Bounds on the magnetization of the Hubbard model on a chain with hexagons and four sites per cell at n = 7/8

Spin-½ electrons move on an infinite one-dimensional lattice with sites A, B, C and D in each cell. Each cell's bonds, with the far end's cell offset in brackets, are of four types:
  α: A–C, B–A(1)
  β: A–D
  γ: B–C
  δ: D–D(1)
Coordination numbers are 3 for A and D, and 2 for B and C.

  H = −Σ_bonds t T_ij + Σ_sites U d_i,

with T_ij = Σ_σ (c†_iσ c_jσ + h.c.), n_i = n_i↑ + n_i↓ and d_i = n_i↑ n_i↓. Here t = 1 and U = 4. There are n = 7/8 electrons per site, or 7/2 per cell. Let m be twice the total Sᶻ per site, and e(m) the lowest energy per site at that m. How large can m be in a ground state, with and without a field term −b m?

Bounds are rounded outwards (lower ones down, upper ones up), and the lines' intercepts down; a tiny safety margin can shift even round values. Percentages come from the printed numbers, and the percentage of saturation is rounded up.

Lower bounds come from Anderson's argument. In a symmetry-averaged state equivalent terms have equal means, so one cell of H − μ Σ n_i − 2bSᶻ has the same mean as any cluster operator h with the same total coefficient for each type of term. That mean is at least the lowest level of h over all particle numbers, or the sum of these if several clusters share h. The equivalent sites are B ~ C. The coefficients are optimized on the sites A0 B0 C0 D0 (I) and D0 A1 D1 D2 (II), and then on B0 C0 D0 A1 C1 D1 D2, there with T_ij and S_i·S_j allowed on further pairs (S_i the spin at i), in 4 s a point. Sites are named by position, so B1 is site B of cell 1. Upper bounds are from matrix-product states of bond dimension up to 56. The gap between the two is given relative to the energy 0.813 that the lowest trial state gains over uncorrelated sites, filled at random so as to minimize just the on-site terms. These have energy 0.

At m = 1/8, with sites numbered from 1 as listed, the coefficients on four sites, at μ = 0.89 and b = 0.24, round to
  h on I = −2 T_13 − 0.58 T_14 − T_23 + 3.89 d_1 + 1.32 d_2 + 6.68 d_3 + 0.73 d_4 − 0.86 n_1 − 0.32 n_2 − 1.46 n_3 − 0.14 n_4 − 0.48 Sᶻ_1 − 0.07 Sᶻ_2 − 0.89 Sᶻ_3 − 0.02 Sᶻ_4.
  h on II = −0.42 T_23 − (T_13 + T_34)/2 + 0.11 d_2 + 0.79(d_1 + d_4)/2 + 2.48 d_3 − 0.03 n_2 − 0.15(n_1 + n_4)/2 − 0.6 n_3 − 0.06(Sᶻ_1 + Sᶻ_4)/2 − 0.4 Sᶻ_3.
With 0, 1, 2, … electrons the lowest levels are about 0.00, −3.76, −5.29, −5.629, −5.637, −4.93, −3.75, 0.12, 7.06 on I; 0.00, −1.34, −1.861, −1.875, −1.875, −1.76, −1.49, −0.58, 1.82 on II. The proved minima give e ≥ [−5.6368 − 1.8755 + 0.89 × 3.5 + 0.24 × 0.5]/4 ≥ −1.070. A separate certificate, not shown, has less rounded coefficients, and its own minima over all particle numbers give −1.069.

At m = 3/4, the coefficients on four sites, at μ = 1 and b = 1.33, round to
  h on I = −2 T_13 − 0.51 T_14 − T_23 + 2.94 d_1 + 1.51 d_2 + 6.49 d_3 + 0.57 d_4 − 0.91 n_1 − 0.42 n_2 − 1.58 n_3 − 0.19 n_4 − 2.35 Sᶻ_1 − 0.97 Sᶻ_2 − 4.35 Sᶻ_3 − 0.53 Sᶻ_4.
  h on II = −0.49 T_23 − (T_13 + T_34)/2 + 1.06 d_2 + 1.26(d_1 + d_4)/2 + 2.17 d_3 − 0.09 n_2 − 0.12(n_1 + n_4)/2 − 0.69 n_3 − 0.31 Sᶻ_2 − 0.72(Sᶻ_1 + Sᶻ_4)/2 − 1.41 Sᶻ_3.
The levels are about 0.00, −5.26, −6.68, −7.199, −7.200, −6.69, −5.36, −2.76, 5.31 on I; 0.00, −1.85, −2.14, −2.337, −2.337, −1.72, −0.97, 0.08, 2.69 on II. The proved minima give e ≥ [−7.2001 − 2.3374 + 1 × 3.5 + 1.33 × 3]/4 ≥ −0.512.

The table's other lower bounds, including all those on 7 sites, come from separate certificates that are not shown. Unless stated otherwise, what follows uses the better lower bound in each row. Full polarization is m = 7/8. Each certificate holds at every m, as a line of slope b below e(m).
m | lower bound, 4 sites | lower bound, 7 sites | upper bound | gap | the better bound's line
0 | −1.082 | −0.938 | −0.813 | 15% | −0.938
1/8 | −1.069 | −0.928 | −0.790 | 17% | −0.953 + 0.194m
3/8 | −0.937 | −0.811 | −0.692 | 15% | −1.039 + 0.608m
1/2 | −0.814 | −0.725 | −0.618 | 13% | −1.121 + 0.791m
5/8 | −0.674 | −0.604 | −0.523 | 10% | −1.278 + 1.078m
3/4 | −0.512 | −0.469 | −0.416 | 6.5% | −1.28 + 1.081m
7/8 | −0.335 | −0.332 | −0.294 | 4.7% | –
At full polarization any large enough b will do, so no line is listed.

Without a field, no line may lie above a trial energy at the ground state's m. Here the state with m = 0 reaches −0.813, so m ≤ (−0.813 + 1.039)/0.608 ≤ 0.38. That is 44% of saturation at most. By convexity and spin reversal e(0) is the minimum, so full polarization costs at least −0.332 + 0.813 = 0.481 and at most −0.294 + 0.938 = 0.644 per site. To beat the state with m = 5/8, saturation needs b ≥ (−0.332 + 0.523)/0.25 ≥ 0.764.

In a field, m minimizes e − bm. A line a + sm and a trial value Φ of e − bm then require a + (s − b)m ≤ Φ.
  At b = 0.2 the state with m = 1/8 reaches −0.815, so m ≤ (−0.815 + 1.121)/(0.791 − 0.2) ≤ 0.52.
  At b = 0.4 the state with m = 3/8 reaches −0.842, so m ≤ (−0.842 + 1.278)/(1.078 − 0.4) ≤ 0.65.
  At b = 0.6 the state with m = 1/2 reaches −0.918, so m ≤ (−0.918 + 1.280)/(1.081 − 0.6) ≤ 0.76.
  At b = 0.9 the state with m = 3/4 reaches −1.091, so m ≥ (−1.091 + 0.953)/(0.194 − 0.9) ≥ 0.19.

Convexity also brackets the field that holds a given m between chords (lower limits under 0.01 are left out):
  m = 1/8: b ≤ (−0.523 + 0.928)/0.5 ≤ 0.81
  m = 3/8: b ≤ (−0.294 + 0.811)/0.5 ≤ 1.04
  m = 1/2: b ≥ (−0.725 + 0.813)/0.5 ≥ 0.17 and b ≤ (−0.294 + 0.725)/0.375 ≤ 1.15
  m = 5/8: b ≥ (−0.604 + 0.790)/0.5 ≥ 0.37 and b ≤ (−0.294 + 0.604)/0.25 ≤ 1.24
  m = 3/4: b ≥ (−0.469 + 0.618)/0.25 ≥ 0.59 and b ≤ (−0.294 + 0.469)/0.125 ≤ 1.40